Rydberg blockade on an 11-site fragment of the face-centred cubic lattice, at detuning Δ = 4

Among 11 atoms, the blockaded pairs are the path 1–2–…–7, 1–3, 1–4, 2–4, 4–6, 4–7, 5–7, 5–8, 5–9, 6–8, 6–10, 7–9, 7–10, 7–11, 8–9, 8–10, 9–10, 9–11, 10–11. No such pair may be doubly excited. In units of half the Rabi frequency, H = −Σ σˣᵢ − Δk on the allowed configurations, where k counts excited atoms and Δ = 4. Bound the lowest energy E₀.

Bounds, including those on Hψ/ψ, ⟨k⟩ and the cliques' levels, are rounded outwards (lower ones down, upper ones up). Widths come from the printed bounds.

Keeping the blockade only inside the cliques {1,2,3,4}, {5,6,8}, {7,9,10,11} enlarges the space, which can only lower the energy. Each clique is then a superatom whose drive grows as √size, with lowest level −(4 + √(16 + 4×4))/2 > −4.829 and −(4 + √(16 + 4×3))/2 > −4.646, so E₀ ≥ −2×4.829 − 4.646 = −14.304.

Off-diagonal elements are ≤ 0, so E₀ ≥ min Hψ/ψ for any ψ > 0 (Barta). The N(k) configurations with k excitations leave at most F(k) atoms free to be excited. Take ψ = 1.2ᵏ. Then Hψ/ψ (last column) is lowest for an excited set that leaves the most free:
k | N | such a set | its free atoms | F | −k/1.2 − 4k − 1.2F ≥
0 | 1 | {} | {1…11} | 11 | −13.2
1 | 11 | {1} | {5…11} | 7 | −13.24
2 | 31 | {8,11} | {1,2,3,4} | 4 | −14.47
3 | 19 | {1,5,10} | {} | 0 | −14.5
So this ψ gives E₀ ≥ −14.50. From above, ψ = 2.1ᵏ weights the rows by N×4.41ᵏ ≈ 1, 48.5, 603, 1630. The unrounded weights give ⟨k⟩ ≥ 2.6919, so E₀ ≤ −(4 + 2/2.1)⟨k⟩ ≤ −13.33.

Now let ψ be any function of k. Barta gives E₀ ≥ −14.42 if every ratio r(k) = ψ(k+1)/ψ(k) has F(k)r(k) ≤ 14.42 − 4k − k/r(k−1). Rounding each down:
  r(0) = 14.42/11 → 1.31
  r(1) = (14.42 − 4 − 1/1.31)/7 → 1.379
  r(2) = (14.42 − 8 − 2/1.379)/4 → 1.242
and finally 14.42 − 12 − 3/1.242 ≈ 0.0045 ≥ 0. This is a tridiagonal eigenproblem with squared off-diagonals (k+1)F(k) = 11, 14, 12. Rayleigh's upper bound replaces F(k) by its mean (k+1)N(k+1)/N(k), giving 11, 2²×31/11 ≈ 11.3, 3²×19/31 ≈ 5.52.

Or each excited atom brings its own factor:
atoms | neighbours | factor | true occupation ≈
1, 2, 3 | 1: {2,3,4} | 1.27 | 0.28
11 | 11: {7,9,10} | 1.3 | 0.77
8 | 8: {5,6,9,10} | 1.62 | 0.39
5, 6 | 5: {4,6,7,8,9} | 1.37 | 0.25
9, 10 | 9: {5,7,8,10,11} | 1.3 | 0.04
4 | 4: {1,2,3,5,6,7} | 1.11 | 0.04
7 | 7: {4,5,6,9,10,11} | 1.13 | 0.06
Of the 62 configurations, none is worse than the first of these three:
  none excited, all free: −3×1.27 − 1.11 − 2×1.37 − 1.13 − 1.62 − 3×1.3 ≥ −14.310
  {8,11} excited, {1,2,3,4} free: −8 − 1/1.62 − 1/1.3 − 3×1.27 − 1.11 ≥ −14.307
  {1,7,8} excited, none free: −12 − 1/1.27 − 1/1.13 − 1/1.62 ≥ −14.290
So E₀ ≥ −14.310, against −14.50 with one factor.

Barta's and Rayleigh's bounds, each optimized separately, with parameters counted after symmetry and widths relative to the 1.6811 that driving provably gains below −12:
  ψ(k), from the two tridiagonal eigenvalues (3 parameters): [−14.4164, −13.3639], 63%
  a factor per excited atom (7 parameters): [−14.2906, −13.6334], 39%
  × a function of k (9 parameters): [−14.0669, −13.6351], 26%
  × a factor per free atom (14 parameters): [−13.7019, −13.6794], 1.3%
  × second-neighbour pair factors (18 parameters): [−13.6979, −13.6809], 1.0%
  eigenvector (all 62 configurations): [−13.6812, −13.6811]

Eigenvectors also give E₀ ≥ −13.0189 at Δ = 3.75 and −14.3512 at 4.25. By concavity in Δ, the ground state's ⟨k⟩ lies between 4(13.6811 − 13.0189) = 2.6488 and 4(14.3512 − 13.6811) = 2.6804. So a measurement finds one of the 19 maximum independent sets with probability ≥ ⟨k⟩ − 2 ≥ 0.6488 (numerically 0.70).